The hyperfine ground state of a copper complex with 5 nuclei

A spin 1/2, S₁, has H = Σ A S₁·I (model values, MHz) with 1 × ⁶³Cu (I = 3/2, A = 8), 2 × ³⁵Cl (I = 3/2, A = 4) and 2 × ³⁵Cl (I = 3/2, A = −3). Bound the lowest energy E₀.

Bounds are rounded outwards (lower ones down, upper ones up), term by term in the sums for δ. Errors come from the printed bounds.

E₀ is at least the sum of the minima of H's parts, and for spins a ≤ b a dot product lies between −a(b+1) and ab. Nucleus by nucleus, E₀ ≥ −8×(1/2)×(3/2 + 1) − 2×4×(1/2)×(3/2 + 1) − 2×3×(1/2)×(3/2) = −24.5.

Call the groups' total spins S₂ to S₄. A star of bonds has no sign problem, so by Perron–Frobenius the ground state has each at its largest size, K = 3/2 for S₂, 2×3/2 = 3 for S₃ and 2×3/2 = 3 for S₄. Lieb–Mattis gives its total spin, S = |3/2 + 3 − 3 − 1/2| = 1. The collinear state gives E₀ ≤ −(1/2)×(8×3/2 + 4×3 + 3×3) = −16.5, and group by group E₀ ≥ −8×(1/2)×(3/2 + 1) − 4×(1/2)×(3 + 1) − 3×(1/2)×3 = −22.5.

Slice the couplings into nested layers, each with one coupling to a sum of spins S(…):
  4 S₁·S₂ ≥ −4×(1/2)×(3/2 + 1) = −5
  4 S₁·S(2,3) ≥ −4×(1/2)×(9/2 + 1) = −11
  −3 S₁·S₄ ≥ −3×(1/2)×3 = −4.5
So E₀ ≥ −20.5.

The negative couplings give at least −4.5, and the positive ones can be treated better. For spin 1/2 and A > 0 the ground state has every group up and the central spin down, mixed with single flip-flops. Its energy is −ΣAK/2 − δ, where the secular equation reads δ = Σ A²K/(2ΣAK + 2δ − A). Here 2ΣAK = 48 and A²K = 8²×3/2 = 96, 4²×3 = 48. The right side falls with δ, so upper and lower bounds alternate, starting from half the largest A:
  δ ≤ 4 gives δ ≥ 96/48 + 48/52 ≥ 2 + 0.923 = 2.923
  δ ≥ 2.923 gives δ ≤ 96/45.846 + 48/49.846 ≤ 2.094 + 0.963 = 3.057
  δ ≤ 3.057 gives δ ≥ 96/46.114 + 48/50.114 ≥ 2.0817 + 0.9578 = 3.0395
  δ ≥ 3.0395 gives δ ≤ 96/46.079 + 48/50.079 ≤ 2.0834 + 0.9585 = 3.0419
So E₀ ≥ −4.5 − (48/4 + 3.0419) = −19.5419.

From above, couple spins of sizes a and b to c (a ⊗ b → c), step by step. In a coupled state Sᵢ acts as gᵢS(X) (projection theorem), with g = 1 at first. Joining X to Y adds the energy G times the product S(X)·S(Y), where G = Σ A gᵢgⱼ over the bonds between them:
  Align S(1,4) to 7/2: g = 1/7 for spin 1/2 and 6/7 for spin 3, inner bonds −3×1.5 = −4.5.
  Align S(2,3) to 9/2: g = 1/3 for spin 3/2 and 2/3 for spin 3.
  S(1,4) with S(2,3), 7/2 ⊗ 9/2 → 1: product (2 − 15.75 − 24.75)/2 = −19.25, G = 8×(1/7)×(1/3) + 4×(1/7)×(2/3) = 16/21, energy −44/3.
So E₀ ≤ −4.5 − 44/3 = −115/6, with S = 1.

Diagonalizing 46 states certifies −19.439 ≤ E₀ ≤ −19.438 MHz. Measured from the upper end, and relative to the 2.938 that it gains below the collinear state, the errors are 172% for nuclei, 104% for groups, 36% for layers, 3.5% for δ and 9.2% for the coupled state. At total Sᶻ = 1, ⟨Sᶻ⟩ ≈ −0.242 for S₁, 0.847 for S₂, 1.891 for S₃ and −1.495 for S₄, which add up to it apart from rounding.